The ground-state spin of Mn₁₀ as an elongated square bipyramid

Sites 1, 2, 7, 8, 9, 10 are Mn³⁺ (s = 2); sites 3, 4, 5, 6 are Mn⁴⁺ (s = 3/2). H = Σ J Sᵢ·Sⱼ over 20 bonds (model values, cm⁻¹):
J = 60 on 1–4, 2–3, 3–9, 4–9, 5–8, 5–10, 6–7, 6–10
J = 30 on 1–5, 2–6, 3–7, 4–8
J = 20 on 3–4, 5–6
J = 12 on 1–2, 1–9, 2–9, 7–8, 7–10, 8–10
Without diagonalizing, which total spin from 0 to 18 has the least energy E(S)? M is the total Sᶻ.

Bounds are rounded outwards (lower ones down, upper ones up). Differences and the percentage come from the printed bounds.

Lieb–Mattis fails on the loop 1–2–9–1, with its 3 antiferromagnetic bonds. A best collinear state turns 3, 4, 5, 6 down and frustrates 1–2, 1–9, 2–9, 3–4, 5–6, 7–8, 7–10, 8–10, for an energy −2178 + 2×378 = −1422 and |M| = 6.

S(A) sums the spins on the sites A, and a ⊗ b → c gives the sizes of two spins and of their sum. In a coupled state Sᵢ acts as gᵢS(A) (projection theorem), with g = 1 at first. Joining A to B adds the energy K times the product S(A)·S(B), where K = Σ J gᵢgⱼ over the bonds between them:
  Align S(1,8) to 4: g = 1/2.
  Align S(2,7,9) to 6: g = 1/3, inner bonds 12×4 = 48.
  S(1,8) with S₄, 4 ⊗ 3/2 → 5/2: product (8.75 − 20 − 3.75)/2 = −7.5, K = 60×(1/2) + 30×(1/2) = 45, energy −337.5; g scales by (20 − 7.5)/8.75 = 10/7 and −3/7.
  S(2,7,9) with S₃, 6 ⊗ 3/2 → 9/2: product (24.75 − 42 − 3.75)/2 = −10.5, K = 2×60×(1/3) + 30×(1/3) = 50, energy −525; g scales by (42 − 10.5)/24.75 = 14/11 and −3/11.
  S(1,4,8) with S₁₀, 5/2 ⊗ 2 → 9/2: product (24.75 − 8.75 − 6)/2 = 5, K = 12×(5/7) = 60/7, energy 300/7; g scales by (8.75 + 5)/24.75 = 5/9 and 4/9.
  S(1,4,8,10) with S₅, 9/2 ⊗ 3/2 → 3: product (12 − 24.75 − 3.75)/2 = −8.25, K = 30×(25/63) + 60×(25/63) + 60×(4/9) = 1310/21, energy −7205/14; g scales by (24.75 − 8.25)/12 = 11/8 and −3/8.
  S(1,4,5,8,10) with S(2,3,7,9), 3 ⊗ 9/2 → 15/2: product (63.75 − 12 − 24.75)/2 = 13.5, K = 3×12×(14/33)×(275/504) + 20×(−55/168)×(−3/11) + 60×(−55/168)×(14/33) + 12×(14/33)×(11/18) = 617/126, energy 1851/28; g scales by (12 + 13.5)/63.75 = 2/5 and 3/5.
  S(1…5,7,8,9,10) with S₆, 15/2 ⊗ 3/2 → 6: product (42 − 63.75 − 3.75)/2 = −12.75, K = 30×(14/55) + 20×(−3/20) + 60×(14/55) + 60×(11/45) = 1141/33, energy −19397/44.
So min E ≤ 48 − 337.5 − 525 + 300/7 − 7205/14 + 1851/28 − 19397/44 < −1661.0, with S = 6. A matrix-product state certifies E(3) ≤ −1819.6. Any sector with a lower bound above that is out.

Split H − 224M into solvable pieces, whose minima add up to a lower bound. M′ is a piece's own M:
  12 S₁·S₂ − 47M′ is least at 2 ⊗ 2 → 3: 12×0 − 47×3 = −141; likewise S₇·S₈
  8 S₁·S₄ − 12M′ is least at 2 ⊗ 3/2 → 1/2: 8×(−4.5) − 12×(1/2) = −42; likewise S₂·S₃, S₅·S₈ and S₆·S₇
  18 S₃·S₉ − 27M′ is least at 3/2 ⊗ 2 → 1/2: 18×(−4.5) − 27×(1/2) = −94.5; likewise S₄·S₉, S₅·S₁₀ and S₆·S₁₀
  10 S₃·S(2,9) − 35M′ is least at 3/2 ⊗ 4 → 5/2: 10×(−7.5) − 35×(5/2) = −162.5; likewise S₄·S(1,9), S₅·S(8,10) and S₆·S(7,10)
  6 S(1,4,9)² − 40M′ is least at spin 5/2: 6×8.75 − 40×(5/2) = −47.5; likewise S(2,3,9)², S(5,8,10)² and S(6,7,10)²
  10 S(3,4,9)² − 20M′ is least at spin 0: 10×0 − 20×0 = 0; likewise S(5,6,10)²
  30 S(1,8)·S(4,5) − 90M′ is least at 4 ⊗ 3 → 2: 30×(−13) − 90×2 = −570; likewise S(2,7)·S(3,6)
Bonds in several pieces get their full J: 30 + 12 + 10 + 8 = 60 on 1–4; 20 + 18 + 12 + 10 = 60 on 3–9 (and bonds equivalent by symmetry). The pieces' fields total 90 + 47 + 40 + 35 + 12 = 224 on 1, 2, 7, 8; 90 + 40 + 35 + 27 + 20 + 12 = 224 on 3, 4, 5, 6; 2×40 + 2×35 + 2×27 + 20 = 224 on 9, 10. Subtract the squares' s(s+1) terms, 648. The sum is −2×141 − 4×42 − 4×94.5 − 4×162.5 − 4×47.5 − 2×570 − 648 = −3456, so at M = S, E(S) ≥ −3456 + 224S. That reaches −1819.6 at S ≈ 7.31, and excludes S ≥ 8.

A moment bound minimizes ⟨H⟩ requiring only ⟨O†O⟩ ≥ 0 for spin polynomials O of a given degree (at degree 3, scalars and vectors on connected sites), and that S² acts as S(S+1) in the moments used. Optimality adds two facts about a sector's lowest state: ⟨[H, Sᵢ·Sⱼ×Sₖ]⟩ = 0, and ⟨[O, [H, O]]⟩ ≥ 0 for O = Σ c Sᵢ·Sⱼ. Certified bounds on E(S) (costs are for S = 3), with a dash where one wasn't run:
S | multiplets | degree 1 (15 moments, <0.1 s) ≥ | degree 2 (300, 0.2 s) ≥ | + optimality (300, 0.4 s) ≥ | + degree 3 (2455, 7 s) ≥ | trial ≤
0 | 10,300 | −2270.8 | −1791.7 | – | – | –
1 | 29,325 | −2313.6 | −1812.1 | – | – | –
2 | 44,005 | −2356.1 | −1832.6 | −1827.8 | −1810.6 | −1804.6
3 | 52,585 | −2379.5 | −1844.1 | −1839.8 | −1823.4 | −1819.6
4 | 54,645 | −2381.8 | −1839.0 | −1835.7 | −1820.7 | −1818.1
5 | 51,035 | −2361.2 | −1816.1 | – | – | –
6 | 43,481 | −2311.7 | −1773.4 | – | – | −1661.0
7 | 34,029 | −2202.2 | −1601.3 | – | – | –
The spins not listed are already excluded.

Degree 1 removes none; degree 2 removes S = 0, 1, 5, 6 and 7; optimality removes none; degree 3 removes S = 2. E(3) is enclosed to 3.8 cm⁻¹ (0.21% of 1819.6). The bounds don't decide between S = 3 and 4. The trial energy for S = 4 is 1.5 cm⁻¹ above that for 3, and E(4) is enclosed to 2.6. The collinear 6 is ruled out.

Uncertified mean ⟨Sᶻᵢ⟩ at M = S = 3 in the last relaxation (trial state in brackets): 0.68 (0.68) on {1,2,7,8}, −0.75 (−0.75) on {3,4,5,6}, 1.64 (1.64) on {9,10}.